The order of the low levels of H₅³⁺ (centred square, R = 3 bohr)

Two electrons move in the continuum around fixed nuclei: H(2), H(3), H(4) and H(5) go round a square, at a distance R from H(1) at its centre, where R = 3. In atomic units Ĥ = h₁ + h₂ + 1/r₁₂, with h = −∇²/2 − 1/r_H(1) − 1/r_H(2) − 1/r_H(3) − 1/r_H(4) − 1/r_H(5). Energies omit the nuclear repulsion, 4·1/3 + 4·1/4.243 + 2·1/6 ≈ 2.609. The point group is D4h, with H(1) at (0, 0, 0) and H(2) at (3.00, 0, 0) and the others placed by symmetry. Levels are numbered 1¹A₁g, 2¹A₁g, … in each sector. How much of their order can be proved?

Bounds are rounded outwards (lower ones down, upper ones up). Gaps come from the printed numbers.

The states of h below −0.535 are counted by the eigenvalues above 1 of its Birman–Schwinger kernel. Expanding that in 1425 Sturmians, with a bound on the rest, shows that eigenvalue number 31 is at most 0.976, so there are only 30: 6×a₁g + 5×eu + 2×b₁g + 3×a₂u + 2×b₂g + 2×eg + b₂u + b₁u + a₂g. Gaussian orbitals |i⟩ approximate those, and eu + a₁g + eg more allow for correlation. Bounds on their residuals prove h ≥ Σ eᵢ|i⟩⟨i| − 0.535(1 − P), where P projects on all 35. These are the main ones used below, with their radius about the centre of charge, their mean inverse distance from each kind of centre (which shows where they sit) and their e:

orbital | √⟨r²⟩ | ⟨1/r_H(1)⟩ | ⟨1/r_H(2)⟩ | e
1a₁g | 1.77 | 0.96 | 0.35 | −1.8516
1eu | 2.96 | 0.39 | 0.42 | −1.5044
1b₁g | 3.24 | 0.34 | 0.46 | −1.3836
2a₁g | 3.06 | 0.60 | 0.41 | −1.3584
1a₂u | 2.8 | 0.45 | 0.29 | −1.1612
1b₂g | 3.6 | 0.32 | 0.29 | −0.9977

Without repulsion a configuration has its bare energy, the sum of its e. A state with an electron outside P is only known to lie above −1.8516 − 0.535 = −2.3866, a ceiling on every bound from these orbitals. Bazley's projection restores part of the repulsion: by Cauchy–Schwarz, 1/r₁₂ is at least the operator that is (Q r₁₂ Q)⁻¹ on a set Q of configurations and 0 elsewhere, so that replacement lowers every level. Here Q holds all 1225 products, and the true Ĥ in the same space gives upper bounds (33 s). Each gap is relative to the level's distance below the one-electron ion at −1.851.

level | leading configuration (uncertified) | its bare energy | lower | upper | gap
1¹A₁g | (1a₁g)² 83% | −1.8516 − 1.8516 = −3.7032 | −3.237 | −3.219 | 1.3%
1³Eu | 1a₁g 1eu 96% | −1.8516 − 1.5044 = −3.3560 | −3.061 | −3.055 | 0.50%
1¹Eu | 1a₁g 1eu 92% | −1.8516 − 1.5044 = −3.3560 | −2.988 | −2.974 | 1.2%
1¹B₁g | 1a₁g 1b₁g 83% | −1.8516 − 1.3836 = −3.2352 | −2.945 | −2.934 | 1.0%
1³B₁g | 1a₁g 1b₁g 98% | −1.8516 − 1.3836 = −3.2352 | −2.940 | −2.929 | 1.0%
1³A₁g | 1a₁g 2a₁g 98% | −1.8516 − 1.3584 = −3.2100 | −2.901 | −2.889 | 1.2%
2¹A₁g | 1a₁g 2a₁g 47% | −1.8516 − 1.3584 = −3.2100 | −2.805 | −2.771 | 3.7%
1¹B₂g | (1eu)² 94% | −1.5044 − 1.5044 = −3.0088 | −2.750 | −2.745 | 0.56%
1³A₂g | (1eu)² 98% | −1.5044 − 1.5044 = −3.0088 | −2.748 | −2.743 | 0.56%
1³A₂u | 1a₁g 1a₂u 94% | −1.8516 − 1.1612 = −3.0128 | −2.695 | −2.685 | 1.2%
3¹A₁g | (1eu)² 43% | −1.5044 − 1.5044 = −3.0088 | −2.680 | −2.662 | 2.2%
2¹B₁g | (1eu)² 60% | −1.5044 − 1.5044 = −3.0088 | −2.680 | −2.661 | 2.3%
2³Eu | 1eu 1b₁g 90% | −1.5044 − 1.3836 = −2.8880 | −2.672 | −2.667 | 0.61%
1¹A₂u | 1a₁g 1a₂u 87% | −1.8516 − 1.1612 = −3.0128 | −2.649 | −2.631 | 2.3%
2¹Eu | 1eu 2a₁g 52% | −1.5044 − 1.3584 = −2.8628 | −2.619 | −2.610 | 1.2%
3³Eu | 1eu 2a₁g 89% | −1.5044 − 1.3584 = −2.8628 | −2.608 | −2.598 | 1.3%
1³B₂g | 1a₁g 1b₂g 95% | −1.8516 − 0.9977 = −2.8493 | −2.575 | −2.564 | 1.5%
2¹B₂g | 1a₁g 1b₂g 87% | −1.8516 − 0.9977 = −2.8493 | −2.559 | −2.545 | 2.0%

The same calculation puts every other level at −2.501 or above, so exactly 8·1 + 2·2 + 5·3 + 3·6 = 45 states lie lower, counting each level's spin and spatial degeneracy. The proved order is 1¹A₁g < 1³Eu < 1¹Eu < {1¹B₁g, 1³B₁g} < 1³A₁g < 2¹A₁g < {1¹B₂g, 1³A₂g} < 1³A₂u < {3¹A₁g, 2¹B₁g, 2³Eu} < 1¹A₂u < 2¹Eu < 3³Eu < 1³B₂g < 2¹B₂g, with overlapping enclosures in braces. Repulsion puts 2³Eu below 1¹A₂u, although 1eu 1b₁g starts 0.1248 above 1a₁g 1a₂u.

Separate Temple–Lehmann bounds with correlated Gaussians narrow 1¹A₁g to [−3.2226299, −3.2225946], 1³Eu to [−3.056026, −3.055862], 1¹Eu to [−2.977738, −2.977514], 2¹A₁g to [−2.77924, −2.77894] and 3¹A₁g to [−2.66774, −2.66720].

Where one configuration makes up at least half of both a triplet and a singlet of the same symmetry, the best of these enclosures test Hund's rule. The means are those of the pure configuration in each spin:

configuration | levels | ⟨r₁₂⟩ | ⟨1/r₁₂⟩ | singlet − triplet | lower level
1a₁g 1eu | 1³Eu, 1¹Eu | 3.57, 2.88 | 0.319, 0.436 | [0.078124, 0.078512] | triplet
1a₁g 1b₁g | 1³B₁g, 1¹B₁g | 3.53, 3.43 | 0.315, 0.364 | [−0.016, 0.006] | undecided
1a₁g 1a₂u | 1³A₂u, 1¹A₂u | 3.30, 2.88 | 0.352, 0.445 | [0.036, 0.064] | triplet
1eu 2a₁g | 3³Eu, 2¹Eu | 4.56, 3.25 | 0.263, 0.427 | [−0.021, −0.002] | singlet
1a₁g 1b₂g | 1³B₂g, 2¹B₂g | 3.78, 3.73 | 0.303, 0.329 | [0.005, 0.030] | triplet